Contact forces on a line: energy bounds for AAB, AAC and AABC with masses 2 : 3 : 4

Particles on a continuous line, at zero total momentum, have H = Σpᵢ²/2mᵢ − Σgᵢⱼ δ(xᵢ − xⱼ), with ħ = 1, masses m_A = 2, m_B = 3 and m_C = 4, and couplings g_AA = 2, g_AB = 4, g_AC = 2 and g_BC = 3. Like particles are bosons. Bound the bottom E of the spectrum of AAB, AAC and AABC, and test its stability.

Bounds given as decimals are rounded outwards (lower ones down, upper ones up), and decimal values of ε down. Percentages come from the printed numbers.

Pairs. If the kinetic energy is shared out as Σaᵢⱼpᵢⱼ², with pᵢⱼ conjugate to xᵢ − xⱼ, each attractive pair contributes at least −g²/4a. With μ the reduced mass, the naive a = 1/[2μ(N − 1)], for N particles, drops the pairs' overall motion, and Hall and Post's a = (mᵢ + mⱼ)/(2μΣm) does not. Their optimized version also mixes spectators' momenta into each pᵢⱼ (particles are numbered alphabetically). Percentages are gaps to the best upper bound, relative to its size.
For AAB, the attractive pairs AA and AB get a = (1/4, 5/24) and E ≥ −4 + 2 × (−96/5) = −212/5 (60%), or a = (2/7, 25/84) and E ≥ −7/2 + 2 × (−336/25) = −1519/50 (14%). With p₁₂ = (p₁ − p₂)/2 and p₁₃ = (p₁ − p₃)/2 − (5/28)p₂, the shares can be a = (0.19235, 0.33406), rounded down, and E ≥ −29.15 (9.9%).
For AAC, the attractive pairs AA and AC get a = (1/4, 3/16) and E ≥ −4 + 2 × (−16/3) = −44/3 (50%), or a = (1/4, 9/32) and E ≥ −4 + 2 × (−32/9) = −100/9 (14%). With p₁₂ = (p₁ − p₂)/2 and p₁₃ = (p₁ − p₃)/2 − (1/8)p₂, the shares can be a = (0.29338, 0.26446), rounded down, and E ≥ −10.972 (12%).
For AABC, the attractive pairs AA, AB, AC and BC get a = (1/6, 5/36, 1/8, 7/72) and E ≥ −6 + 2 × (−144/5) + 2 × (−8) − 162/7 = −3596/35 (92%), or a = (2/11, 25/132, 9/44, 49/264) and E ≥ −11/2 + 2 × (−528/25) + 2 × (−44/9) − 594/49 ≥ −69.65 (30%). With p₁₂ = (p₁ − p₂)/2, p₁₃ = (p₁ − p₃)/2 − (9/52)p₂ − (2/13)p₄, p₁₄ = (p₁ − p₄)/2 − (3/29)p₂ − (5/58)p₃ and p₃₄ = (p₃ − p₄)/2 + (1/14)(p₁ + p₂), the shares can be a = (0.15445, 0.26799, 0.14103, 0.17914), rounded down, and E ≥ −63.07 (18%).

Orderings. Cut space into the orderings of the particles, and split each contact's g into shares y and y′ for the two orderings that meet there. In one ordering, give the particles numbers u that step up by y from left to right. Completing the squares |∂ᵢΨ + 2mᵢuᵢΨ|², with Σmu shifted to 0, absorbs those shares and leaves the energy ε = −2[Σmu² − (Σmu)²/Σm], so E ≥ min ε. One choice is y = g/2. Another is Barta's, 2mᵢuᵢ = −∂ᵢ ln ψ for ψ = exp(−Σκᵢⱼ|xᵢ − xⱼ|) with κ = μg, and then ε is ψ's local energy. Mirror images are counted together.
For AAB, κ = 2 (AA) and 24/5 (AB).
ordering | ε for y = g/2 | 2mu from ψ | its ε
AAB | −164/7 | −34/5, −14/5, 48/5 | −722/25
ABA | −32 | −34/5, 0, 34/5 | −578/25
Halving is limited by ABA, where u = (0, 2, 4) and E ≥ −2[44 − 14²/7] = −32 (21%). Barta's choice is limited by AAB, and gives E ≥ −722/25 (8.8%).
For AAC, κ = 2 (AA) and 8/3 (AC).
ordering | ε for y = g/2 | 2mu from ψ | its ε
AAC | −11 | −14/3, −2/3, 16/3 | −82/9
ACA | −8 | −14/3, 0, 14/3 | −98/9
Halving is limited by AAC, where u = (0, 1, 2) and E ≥ −2[18 − 10²/8] = −11 (13%). Barta's choice is limited by ACA, and gives E ≥ −98/9 (11%).
For AABC, κ = 2 (AA), 24/5 (AB), 8/3 (AC) and 36/7 (BC).
ordering | ε for y = g/2 | 2mu from ψ | its ε
AABC | −738/11 | −142/15, −82/15, 156/35, 220/21 | −46.91
AACB | −364/11 | −142/15, −82/15, 4/21, 516/35 | −66.11
ABAC | −856/11 | −142/15, −36/7, 62/15, 220/21 | −44.81
ABCA | −551/11 | −142/15, −36/7, 36/7, 142/15 | −52.53
ACAB | −520/11 | −142/15, −36/7, −2/15, 516/35 | −61.95
BAAC | −628/11 | −516/35, 2/15, 62/15, 220/21 | −54.22
Halving is limited by ABAC, where u = (0, 2, 4, 5) and E ≥ −2[144 − 34²/11] = −856/11 (45%). Barta's choice is limited by AACB, and gives E ≥ −66.11 (24%).

Best shares. Maximizing min ε, with y + y′ ≥ g at each contact, is a convex problem, whose solution is rounded here. The last column compares its multipliers with the orderings' probabilities in the best one-term trial state, each rounded so that they add up to 1. For AAB:
ordering | y | ε | probability
AAB | 1, 2.177 | −26.58 | 0.614 / 0.595
ABA | 1.823, 1.823 | −26.59 | 0.386 / 0.405
So E ≥ −26.59, and with six decimals in y, E ≥ −26.577 (0.15%, 0.05 s).
For AAC:
ordering | y | ε | probability
AAC | 1, 0.894 | −9.773 | 0.613 / 0.626
ACA | 1.106, 1.106 | −9.786 | 0.387 / 0.374
So E ≥ −9.786, and with six decimals in y, E ≥ −9.778 (0.11%, 0.01 s).
For AABC:
ordering | y | ε | probability
AABC | 1, 2.056, 0.939 | −53.72 | 0.171 / 0.185
AACB | 1, 1.318, 2.061 | −53.72 | 0.161 / 0.145
ABAC | 1.697, 1.944, 0.437 | −53.75 | 0.169 / 0.185
ABCA | 1.724, 1.5, 1.563 | −53.73 | 0.218 / 0.214
ACAB | 1.495, 0.682, 2.276 | −53.75 | 0.159 / 0.145
BAAC | 2.303, 1, 0.505 | −53.72 | 0.122 / 0.126
So E ≥ −53.75, and with six decimals in y, E ≥ −53.73 (0.37%, 0.03 s).

Upper bounds. The state exp(−Σ c × gap between neighbours) is continuous if each rate c depends only on the two groups that the gap separates, and an ordering then has weight Π1/c, as does its mirror image.
For AAB, ψ has c = 34/5 (A|AB) and 48/5 (B|AA), and the weighted mean of its ε gives E ≤ −26.49. Rates (6.9, 9.4) give −26.525, and a sum of six such terms gives −26.536 (0.1 s).
For AAC, ψ has c = 14/3 (A|AC) and 16/3 (C|AA), and the weighted mean of its ε gives E ≤ −322/33. Rates (4.6, 5.5) give −9.764, and a sum of six such terms gives −9.767 (0.1 s).
For AABC, ψ has c = 142/15 (A|ABC), 516/35 (B|AAC), 220/21 (C|AAB), 224/15 (AA|BC) and 1534/105 (AB|AC), and the weighted mean of its unrounded ε gives E ≤ −53.30. Rates (9.5, 14, 11, 15, 15) give −53.43, and a sum of six such terms gives −53.53 (3.1 s).

Result. The same method bounds the fragments, whose energies are the break-up thresholds. For AAB, −26.577 ≤ E ≤ −26.536. The thresholds obey E(AB) ≥ −48/5 and E(AA) ≥ −2, so AAB is stable by at least 16. For AAC, −9.778 ≤ E ≤ −9.767. The thresholds obey E(AC) ≥ −8/3 and E(AA) ≥ −2, so AAC is stable by at least 7.1. For AABC, −53.73 ≤ E ≤ −53.53. The thresholds obey E(AAB) ≥ −26.58, E(ABC) ≥ −25.82, E(AC) + E(AB) ≥ −12.27 and E(AAC) ≥ −9.78, and the rest are no lower than the last, so AABC is stable by at least 26.